Rydberg blockade on an 11-site patch of the Lieb lattice, at detuning Δ = 3

11 atoms sit on a square grid of spacing 1 (dots are empty):
  1  2  .
  .  3  .
  4  5  .
  .  6  .
  .  7  8
  .  9  .
  . 10 11
A radius of 1.6 blockades 16 pairs: 1–2, 1–3, 2–3, 3–4, 3–5, 4–5, 4–6, 5–6, 6–7, 6–8, 7–8, 7–9, 8–9, 9–10, 9–11, 10–11. No such pair may be doubly excited. In units of half the Rabi frequency, H = −Σ σˣᵢ − Δk on the allowed configurations, where k counts excited atoms and Δ = 3. Bound the lowest energy E₀.

Bounds, including those on Hψ/ψ, ⟨k⟩ and the cliques' levels, are rounded outwards (lower ones down, upper ones up). Widths come from the printed bounds.

Keeping the blockade only inside the cliques {1,2,3}, {4,5,6}, {7,8,9}, {10,11} enlarges the space, which can only lower the energy. Each clique is then a superatom whose drive grows as √size, with lowest level −(3 + √(9 + 4×3))/2 > −3.792 and −(3 + √(9 + 4×2))/2 > −3.562, so E₀ ≥ −3×3.792 − 3.562 = −14.938.

Off-diagonal elements are ≤ 0, so E₀ ≥ min Hψ/ψ for any ψ > 0 (Barta). The N(k) configurations with k excitations leave at most F(k) atoms free to be excited. Take ψ = 1.36ᵏ. Then Hψ/ψ (last column) is lowest for an excited set that leaves the most free:
k | N | such a set | its free atoms | F | −k/1.36 − 3k − 1.36F ≥
0 | 1 | {} | {1…11} | 11 | −14.96
1 | 11 | {1} | {4…11} | 8 | −14.62
2 | 39 | {1,4} | {7…11} | 5 | −14.28
3 | 49 | {1,4,7} | {10,11} | 2 | −13.93
4 | 16 | {1,4,7,10} | {} | 0 | −14.95
So this ψ gives E₀ ≥ −14.96. From above, ψ = 2.1ᵏ weights the rows by N×4.41ᵏ ≈ 1, 48.5, 758, 4203, 6052. The unrounded weights give ⟨k⟩ ≥ 3.469, so E₀ ≤ −(3 + 2/2.1)⟨k⟩ ≤ −13.71.

Now let ψ be any function of k. Barta gives E₀ ≥ −14.44 if every ratio r(k) = ψ(k+1)/ψ(k) has F(k)r(k) ≤ 14.44 − 3k − k/r(k−1). Rounding each down:
  r(0) = 14.44/11 → 1.3127
  r(1) = (14.44 − 3 − 1/1.3127)/8 → 1.3347
  r(2) = (14.44 − 6 − 2/1.3347)/5 → 1.3883
  r(3) = (14.44 − 9 − 3/1.3883)/2 → 1.6395
and finally 14.44 − 12 − 4/1.6395 ≈ 0.00023 ≥ 0. This is a tridiagonal eigenproblem with squared off-diagonals (k+1)F(k) = 11, 16, 15, 8. Rayleigh's upper bound replaces F(k) by its mean (k+1)N(k+1)/N(k), giving 11, 2²×39/11 ≈ 14.2, 3²×49/39 ≈ 11.3, 4²×16/49 ≈ 5.22.

Or each excited atom brings its own factor:
atoms | neighbours | factor | true occupation ≈
1, 2, 10, 11 | 1: {2,3} | 1.61 | 0.43
4, 5, 7, 8 | 4: {3,5,6} | 1.61 | 0.43
3, 9 | 3: {1,2,4,5} | 0.55 | 0.001
6 | 6: {4,5,7,8} | 0.55 | 0.001
Of the 116 configurations, none is worse than the first of these three:
  none excited, all free: −8×1.61 − 3×0.55 ≥ −14.530
  {1,4,7,10} excited, none free: −12 − 4/1.61 ≥ −14.485
  {3,6,9} excited, none free: −9 − 3/0.55 ≥ −14.455
So E₀ ≥ −14.530, against −14.96 with one factor.

Barta's and Rayleigh's bounds, each optimized separately, with parameters counted after symmetry and widths relative to the 2.2606 that driving provably gains below −12:
  ψ(k), from the two tridiagonal eigenvalues (4 parameters): [−14.4399, −13.7577], 30%
  a factor per excited atom (4 parameters): [−14.4902, −14.2602], 10%
  × a function of k (7 parameters): [−14.3107, −14.2603], 2.2%
  × a factor per free atom (10 parameters): [−14.2626, −14.2606], 0.088%
  eigenvector (all 116 configurations): [−14.2607, −14.2606]

Eigenvectors also give E₀ ≥ −13.4087 at Δ = 2.75 and −15.128 at 3.25. By concavity in Δ, the ground state's ⟨k⟩ lies between 4(14.2606 − 13.4087) = 3.4076 and 4(15.128 − 14.2606) = 3.4696. So a measurement finds one of the 16 maximum independent sets with probability ≥ ⟨k⟩ − 3 ≥ 0.4076 (numerically 0.55).